Sharing the field among bonds: the XYZ model in a field on a square with a triangular roof

Each site has a spin ½ with Pauli matrices X, Y, Z, and a string is a product of these. Enclose the lowest eigenvalue E₀ of
  (a) H = −5X₁X₂ − 5X₁X₄ − Y₁Y₄ + 2Z₁Z₄ − 4X₁X₅ + Y₁Y₅ + 2Z₁Z₅ − 5X₂X₃ − Y₂Y₃ + 2Z₂Z₃ − 4X₂X₅ + Y₂Y₅ + 2Z₂Z₅ − 5X₃X₄ + Y₃Y₄ − Z₃Z₄ − 8Z₁ − 8Z₂ − 4Z₃ − 4Z₄ − 4Z₅
  (b) H = −5X₁X₂ − 2Y₁Y₂ − Z₁Z₂ − 3X₁X₄ − 2Y₁Y₄ − Z₁Z₄ − 2X₁X₅ − 5X₂X₃ − Y₂Y₃ − 3X₂X₅ + 2Z₂Z₅ − 5X₃X₄ + 2Z₃Z₄ − 3Z₁ − 3Z₂ − 6Z₃ − 4Z₄ − 4Z₅
  (c) H = −3X₁X₂ + Y₁Y₂ − 2X₁X₄ + Y₁Y₄ + Z₁Z₄ − 3X₁X₅ − Z₁Z₅ − 2X₂X₃ + Y₂Y₃ + Z₂Z₃ − 3X₂X₅ − Z₂Z₅ − 3X₃X₄ + Y₃Y₄ − 8Z₁ − 8Z₂ − 4Z₃ − 4Z₄ − 8Z₅

Bounds are rounded outwards (lower ones down, upper ones up). Percentages come from the rounded numbers as printed.

(a) Giving each term its own lowest eigenvalue, E₀ ≥ −70. On one bond, ZZ = q = ±1 is conserved, so YY = −qXX and the second Z is q times the first. That leaves two anticommuting strings, so xXX + yYY + zZZ with fields −b and −b′ has the lowest level qz − √((x − qy)² + (b + qb′)²), listed below for q = 1 and then −1. Each site's field may be divided among its bonds so as to raise the total. Split H into the left sides of
  −5X₁X₂ − (1/2)Z₁ − (1/2)Z₂ ≥ min(−√(5² + 1²), −√(5² + 0²)) = −√26
  −5X₁X₄ − Y₁Y₄ + 2Z₁Z₄ − 5Z₁ − 4Z₄ ≥ min(2 − √(4² + 9²), −2 − √(6² + 1²)) = −2 − √37
  −4X₁X₅ + Y₁Y₅ + 2Z₁Z₅ − (5/2)Z₁ − 2Z₅ ≥ min(2 − √(5² + (9/2)²), −2 − √(3² + (1/2)²)) = −2 − √37/2
  −5X₂X₃ − Y₂Y₃ + 2Z₂Z₃ − 5Z₂ − 4Z₃ ≥ −2 − √37
  −4X₂X₅ + Y₂Y₅ + 2Z₂Z₅ − (5/2)Z₂ − 2Z₅ ≥ −2 − √37/2
  −5X₃X₄ + Y₃Y₄ − Z₃Z₄ ≥ min(−1 − √(6² + 0²), 1 − √(4² + 0²)) = −7
So E₀ ≥ −15 − √26 − 3√37 ≥ −38.3474.

For an upper bound, take these blocks side by side (unnormalized, with Z = 1 on ↑):
  5|↑↑⟩ + 3|↑↓⟩ + 3|↓↑⟩ + 2|↓↓⟩ on sites 1 and 2, with ⟨X₁⟩ = ⟨X₂⟩ = 42/47, ⟨Y₁⟩ = ⟨Y₂⟩ = 0, ⟨Z₁⟩ = ⟨Z₂⟩ = 21/47, ⟨X₁X₂⟩ = 38/47
  2|↑↑⟩ + |↑↓⟩ + |↓↑⟩ + |↓↓⟩ on sites 3 and 4, with ⟨X₃⟩ = ⟨X₄⟩ = ⟨X₃X₄⟩ = 6/7, ⟨Y₃⟩ = ⟨Y₄⟩ = 0, ⟨Z₃⟩ = ⟨Z₄⟩ = ⟨Z₃Z₄⟩ = 3/7, ⟨Y₃Y₄⟩ = −2/7
  4|↑⟩ + 3|↓⟩ on site 5, with ⟨X₅⟩ = 24/25, ⟨Y₅⟩ = 0, ⟨Z₅⟩ = 7/25
A term's mean is the product of its parts' means in the blocks. This gives ⟨H⟩ = −5·(38/47) − 5·(42/47)·(6/7) + 2·(21/47)·(3/7) − 4·(42/47)·(24/25) + 2·(21/47)·(7/25) − 5·(42/47)·(6/7) + 2·(21/47)·(3/7) − 4·(42/47)·(24/25) + 2·(21/47)·(7/25) − 5·(6/7) − 2/7 − 3/7 − 8·(21/47) − 8·(21/47) − 4·(3/7) − 4·(3/7) − 4·(7/25) ≤ −33.9962.

Hence −38.3474 ≤ E₀ ≤ −33.9962, a gap of 13% of the trial energy's depth below the spectrum's mean (at 0). Numerically (uncertified) E₀ ≈ −34.3866, so the lower bound has 91% of the slack.

(b) Term by term, E₀ ≥ −54. Split H into the left sides of
  −5X₁X₂ − 2Y₁Y₂ − Z₁Z₂ − (3/2)Z₁ ≥ min(−1 − √(3² + (3/2)²), 1 − √(7² + (3/2)²)) = 1 − √205/2
  −3X₁X₄ − 2Y₁Y₄ − Z₁Z₄ − (3/2)Z₁ − Z₄ ≥ min(−1 − √(1² + (5/2)²), 1 − √(5² + (1/2)²)) = 1 − √101/2
  −2X₁X₅ − Z₅ ≥ min(−√(2² + 1²), −√(2² + 1²)) = −√5
  −5X₂X₃ − Y₂Y₃ − Z₂ − 2Z₃ ≥ min(−√(4² + 3²), −√(6² + 1²)) = −√37
  −3X₂X₅ + 2Z₂Z₅ − 2Z₂ − 3Z₅ ≥ min(2 − √(3² + 5²), −2 − √(3² + 1²)) = −2 − √10
  −5X₃X₄ + 2Z₃Z₄ − 4Z₃ − 3Z₄ ≥ min(2 − √(5² + 7²), −2 − √(5² + 1²)) = −2 − √26
So E₀ ≥ −30.7640.

For an upper bound, take these blocks side by side:
  6|↑↑⟩ − 5|↑↓⟩ − 4|↓↑⟩ + 3|↓↓⟩ on sites 1 and 2, with ⟨X₁⟩ = −39/43, ⟨Y₁⟩ = ⟨Y₂⟩ = 0, ⟨Z₁⟩ = 18/43, ⟨X₂⟩ = −42/43, ⟨Z₂⟩ = 9/43, ⟨X₁X₂⟩ = 38/43, ⟨Y₁Y₂⟩ = ⟨Z₁Z₂⟩ = 2/43
  3|↑↑⟩ − 2|↑↓⟩ − 2|↓↑⟩ + |↓↓⟩ on sites 3 and 4, with ⟨X₃⟩ = ⟨X₄⟩ = −8/9, ⟨Y₃⟩ = ⟨Y₄⟩ = 0, ⟨Z₃⟩ = ⟨Z₄⟩ = 4/9, ⟨X₃X₄⟩ = 7/9, ⟨Z₃Z₄⟩ = 1/9
  2|↑⟩ − |↓⟩ on site 5, with ⟨X₅⟩ = −4/5, ⟨Z₅⟩ = 3/5
This gives ⟨H⟩ = −5·(38/43) − 2·(2/43) − 2/43 − 3·(−39/43)·(−8/9) − (18/43)·(4/9) − 2·(−39/43)·(−4/5) − 5·(−42/43)·(−8/9) − 3·(−42/43)·(−4/5) + 2·(9/43)·(3/5) − 5·(7/9) + 2·(1/9) − 3·(18/43) − 3·(9/43) − 6·(4/9) − 4·(4/9) − 4·(3/5) ≤ −27.4428.

Hence −30.7640 ≤ E₀ ≤ −27.4428, a gap of 12% of the trial energy's depth below the spectrum's mean (at 0). Numerically E₀ ≈ −27.7713, so the lower bound has 90% of the slack.

(c) Term by term, E₀ ≥ −56. Split H into the left sides of
  −3X₁X₂ + Y₁Y₂ − (7/2)Z₁ − 3Z₂ ≥ min(−√(4² + (13/2)²), −√(2² + (1/2)²)) = −√233/2
  −2X₁X₄ + Y₁Y₄ + Z₁Z₄ − (7/2)Z₁ − Z₄ ≥ min(1 − √(3² + (9/2)²), −1 − √(1² + (5/2)²)) = 1 − 3√13/2
  −3X₁X₅ − Z₁Z₅ − Z₁ − 4Z₅ ≥ min(−1 − √(3² + 5²), 1 − √(3² + 3²)) = −1 − √34
  −2X₂X₃ + Y₂Y₃ + Z₂Z₃ − 4Z₂ − Z₃ ≥ min(1 − √(3² + 5²), −1 − √(1² + 3²)) = 1 − √34
  −3X₂X₅ − Z₂Z₅ − Z₂ − 4Z₅ ≥ −1 − √34
  −3X₃X₄ + Y₃Y₄ − 3Z₃ − 3Z₄ ≥ min(−√(4² + 6²), −√(2² + 0²)) = −2√13
So E₀ ≥ −7√13/2 − 3√34 − √233/2 ≥ −37.7445.

For an upper bound, take these blocks side by side:
  7|↑↑↑⟩ + |↑↓↓⟩ + |↓↑↓⟩ + |↓↓↑⟩ on sites 1, 2 and 5, with ⟨X₁⟩ = ⟨Y₁⟩ = ⟨X₂⟩ = ⟨Y₂⟩ = 0, ⟨Z₁⟩ = ⟨Z₂⟩ = ⟨Z₅⟩ = ⟨Z₁Z₅⟩ = ⟨Z₂Z₅⟩ = 12/13, ⟨X₁X₂⟩ = ⟨X₁X₅⟩ = ⟨X₂X₅⟩ = 4/13, ⟨Y₁Y₂⟩ = −3/13
  3|↑↑⟩ + |↓↓⟩ on sites 3 and 4, with ⟨X₃⟩ = ⟨Y₃⟩ = ⟨X₄⟩ = ⟨Y₄⟩ = 0, ⟨Z₃⟩ = ⟨Z₄⟩ = 4/5, ⟨X₃X₄⟩ = 3/5, ⟨Y₃Y₄⟩ = −3/5
This gives ⟨H⟩ = −3·(4/13) − 3/13 + (12/13)·(4/5) − 3·(4/13) − 12/13 + (12/13)·(4/5) − 3·(4/13) − 12/13 − 3·(3/5) − 3/5 − 8·(12/13) − 8·(12/13) − 4·(4/5) − 4·(4/5) − 8·(12/13) = −2231/65 ≤ −34.3230.

Hence −37.7445 ≤ E₀ ≤ −34.3230, a gap of 10% of the trial energy's depth below the spectrum's mean (at 0). Numerically E₀ ≈ −35.1121, so the lower bound has 77% of the slack.